Certified bond orders and spin densities of a seven-site cluster with 18 bonds in the attractive Hubbard model

The seven sites have one orbital each, and the 18 bonds are 1–2–…–7, 1–3, 1–4, 1–5, 1–7, 2–5, 2–6, 2–7, 3–6, 3–7, 4–6, 4–7 and 5–7. The Hamiltonian is H = −t Σ hᵢⱼ + U Σ nᵢ↑nᵢ↓, where hᵢⱼ = Σσ (c†ᵢσ cⱼσ + h.c.) hops along a bond. Here t = 1 and U = −2, so energies are in units of t.

Consider the lowest state of this finite lattice model with nine electrons and total spin S = Sᶻ = 1/2, or the equal mixture if there are several. We bound its expectation values of nine local operators X, such as h₁₂, Sᶻ₇, n₇↑n₇↓ and S₁·S₂. A bond's order is ⟨hᵢⱼ⟩/2.

Bounds are rounded outwards (lower ones down, upper ones up, after a tiny safety margin that can shift even round values). Ratios and percentages come from the printed numbers.

The one-electron levels are −5.162, 0 (three times), 1.162 and 2 (twice), so nine free electrons leave an open shell, with one in the orbital at 1.162. Site by site, the frontier orbital is (0.18, 0.18, 0.18, 0.18, 0.18, 0.18, −0.90) at 1.162. A Lanczos vector of spin 1/2 over 735 determinants shows that the lowest doublet has ⟨H⟩ ≤ −15.0335, against −14.6293 for the best determinant found, a correlation energy of 0.4042. So that doublet's ⟨X⟩ lies between the least and greatest values over all moments that obey its ceiling on ⟨H⟩, make ⟨A†B⟩ a positive semidefinite matrix, and have ⟨A†Z⟩ = 0 for Z = Σnᵢ − 9 and the total Sᶻ − 1/2 and S⁺. They are also invariant under the 48 permutations of the sites that preserve H. A and B run over 1, cᵢσ, nᵢ, nᵢ↑nᵢ↓, cᵢ↑cᵢ↓ and the spins Sᵢ and the families below, together with adjoints, spin-rotated images and i ↔ j.

level | added | moments | ⟨H⟩ ≥ | room under the ceiling | room/correlation energy | seconds for all X
1 | nᵢ↓cᵢ↑ on the 7 sites | 53 | −15.5102 | 0.4767 | 118% | 1
2 | c†ⱼ↓cᵢ↑cᵢ↓ on the 18 bonds; nᵢcⱼ↑ on the 18 bonds | 217 | −15.1501 | 0.1166 | 29% | 4.8
3 | c†ᵢσ cⱼσ′ and cᵢσ cⱼσ′ on the 18 bonds; c†ₖ↓cᵢ↑cᵢ↓ on the 3 pairs i, k two bonds apart; nᵢcₖ↑ on the 3 pairs i, k two bonds apart; Sᶻᵢcⱼ↑ + S⁻ᵢcⱼ↓ on the 18 bonds | 407 | −15.0375 | 0.0040 | 0.99% | 25
4 | stationarity conditions, ⟨[H, A†B]⟩ = 0, true of any eigenstate, for A and B of the form cᵢ↑ or nᵢ↓cᵢ↑ | 407 | −15.0372 | 0.0037 | 0.92% | 30

Each end of each interval on ⟨X⟩ has its own verified certificate.

X | free electrons | level 1 | level 2 | level 3 | level 4 | symmetry-averaged trial state
h₁₂ | 0.605 | [0.30, 0.63] | [0.38, 0.60] | [0.5494, 0.5687] | [0.5550, 0.5610] | 0.5603
h₁₇ | 0.316 | [0.07, 0.71] | [0.21, 0.58] | [0.3240, 0.3476] | [0.3332, 0.3421] | 0.3364
h₁₂ − h₁₇ | 0.289 | [−0.40, 0.53] | [−0.20, 0.37] | [0.2034, 0.2430] | [0.2131, 0.2273] | 0.2239
Sᶻ₁ | 0.015 | [0.009, 0.102] | [0.016, 0.087] | [0.0187, 0.0235] | [0.0201, 0.0226] | 0.0205
Sᶻ₇ | 0.408 | [−0.11, 0.45] | [−0.03, 0.41] | [0.3591, 0.3876] | [0.3649, 0.3794] | 0.3772
n₁↑n₁↓ | 0.424 | [0.445, 0.630] | [0.459, 0.580] | [0.4780, 0.4912] | [0.4827, 0.4868] | 0.4834
n₇↑n₇↓ | 0.184 | [0.00, 0.89] | [0.05, 0.59] | [0.2227, 0.2730] | [0.2379, 0.2550] | 0.2454
S₁·S₂ | −0.034 | [−0.130, 0.020] | [−0.123, 0.013] | [−0.0298, −0.0267] | [−0.0290, −0.0276] | −0.0285
S₁·S₇ | 0.000 | [−0.073, 0.001] | [−0.036, 0.001] | [−0.0009, 0.0001] | [−0.0008, 0.0001] | 0.0000

Level 3 proves that ⟨h₁₂⟩ > ⟨h₁₇⟩ and that the interaction raises ⟨n₇↑n₇↓⟩. Subtracting level 4's intervals of h₁₂ and h₁₇ would give [0.2129, 0.2278], 1.05 times as wide as bounding the difference itself.

A worse trial state raises the ceiling. At level 3 the interval for h₁₇ then grows like this:

ceiling raised by | room | interval | width/√room
0 | 0.0040 | [0.3240, 0.3476] | 0.37
0.004 | 0.0080 | [0.3186, 0.3533] | 0.39
0.01 | 0.0140 | [0.3126, 0.3611] | 0.41
0.06 | 0.0640 | [0.2807, 0.4215] | 0.56

From the first row to the third, the width goes as the room to the power 0.57.